Ground-state energy in 7 dimensions of jellium with the logarithmic repulsion −ln r

Identical classical particles lie in 7 dimensions at mean density 1, with the pair energy v(r) = −ln r. A uniform neutralizing background removes the k = 0 Fourier component. Bound e₀, the infimum of the energy per particle e over all periodic configurations, with any cell and any number of particles in it.

Bounds are rounded outwards (lower ones down, upper ones up). Gaps come from the printed bounds.

The potential is a mixture of Gaussians, v = ∫ exp(−τr²) dμ with dμ = dτ/(2τ), up to a constant. Each is positive and has a positive transform, so it contributes at least the larger of 0 and [(π/τ)^(7/2) − 1]/2, before the background is subtracted. So split v at τ = π into the narrow part s = ½E₁(πr²) and the wide part w, with ŵ(k) = ∫₀^π (π/τ)^(7/2) exp(−π²k²/τ) dμ. Poisson summation gives
e = b + ½ Σ n s(r) + ½ Σ m ŵ(k),
where n is the mean number of partners at distance r, m ≥ 0 is the Bragg intensity at |k| > 0 (1 for each reciprocal vector of a lattice), and transforms use exp(−2πik·x). Both sums are nonnegative, as in Onsager's argument, so e₀ ≥ b = [−ŝ(0) − w(0)]/2 ≈ (−0.142857 − 0.860973)/2, which rounds down to −0.501915.

The lowest six of 8 crystals, with both sums taken over all shells and their tails bounded:
crystal | first two r (n) | ½ Σ n s | first two k (m) | ½ Σ m ŵ | e, at most
D₇⁺ | 1.323 (64), 1.414 (84) | 0.015855 | 1.323 (64), 1.414 (84) | 0.028445 | −0.45761
E₇* | 1.287 (56), 1.486 (126) | 0.01665 | 1.346 (126), 1.903 (756) | 0.02948 | −0.45578
E₇ | 1.346 (126), 1.903 (756) | 0.01637 | 1.287 (56), 1.486 (126) | 0.03060 | −0.45494
D₇* | 1.104 (14), 1.461 (128) | 0.022673 | 1.281 (84), 1.811 (574) | 0.039154 | −0.44008
D₇ | 1.281 (84), 1.811 (574) | 0.02056 | 1.104 (14), 1.461 (128) | 0.04895 | −0.43240
A₇* | 1.085 (16), 1.421 (56) | 0.027102 | 1.219 (56), 1.724 (420) | 0.049864 | −0.42494

The sums can't both be small. For any radial Schwartz function g, Σ n g(r) − Σ m ĝ(k) = ĝ(0) − g(0), so g ≤ s and ĝ ≥ −ŵ give Cohn and Kumar's bound e₀ ≥ b + [ĝ(0) − g(0)]/2. One shell, the same in r and k, satisfies this identity for every cubic in x = πr² times e⁻ˣ if 8x² − 66x + 99 = 0 and n = m = eˣ/((4/7)x − 1). The larger root is x = 6.279, so r = 1.4138 and n = 206.1. A cubic can thus gain at most (206.1/2)(0.0001308 + 0.0002240), which rounds up to 0.0366. With x = πr² and y = πk², the transform takes x, x², x³ times e⁻ˣ to 3.5 − y, 15.75 − 9y + y², 86.625 − 74.25y + 16.5y² − y³ times e⁻ʸ. So
g = (−0.0726 − 0.00142x + 0.0127x² − 0.00142x³) e⁻ˣ has
ĝ = (−0.0005525 − 0.007445y − 0.01073y² + 0.00142y³) e⁻ʸ.
Interval arithmetic proves both inequalities for this pair, which gains 0.03602375: e₀ ≥ −0.4659.

Optimized polynomials, verified in the same way. Gaps are relative to the unit coupling. The shells (uncertified) are the first with a weight over 0.001 in the relaxed optimum, the cheapest n, m ≥ 0 that obey Poisson's formula to that degree. No configuration need have them.
degree | r (n) | k (m) | lower bound | gap | seconds
3 | 1.414 (206) | 1.414 (206) | −0.46536 | 0.78% | 0.06
7 | 1.374 (154), 2.037 (1574) | 1.374 (154), 2.037 (1574) | −0.46026 | 0.27% | 0.08
11 | 1.368 (147), 1.988 (1161) | 1.368 (147), 1.988 (1161) | −0.45947 | 0.19% | 0.1
19 | 1.366 (145), 1.972 (1041) | 1.366 (145), 1.972 (1041) | −0.45926 | 0.17% | 0.1
31 | 1.366 (145), 1.971 (1031) | 1.366 (145), 1.971 (1031) | −0.45924 | 0.16% | 0.2
So −0.45924 ≤ e₀ ≤ −0.45761.

On the D₇⁺ crystal, the slack n (s − g)/2 or m (ŵ + ĝ)/2 of the last g is shared as 22.5% at r = 1.323, 18.4% at r = 1.414, 1.4% at r = 1.936, 30.5% at k = 1.323, 23.5% at k = 1.414, 1.5% at k = 1.936 and 2.2% farther out.

With the g of degree 31, Σ n (s − g) is at most twice the gap of 0.00163 in any configuration at least as good as the best crystal here. For r ≤ 1.1, s − g ≥ 0.0016, so a particle averages at most 2.1 partners there, where an ideal gas has 9.2.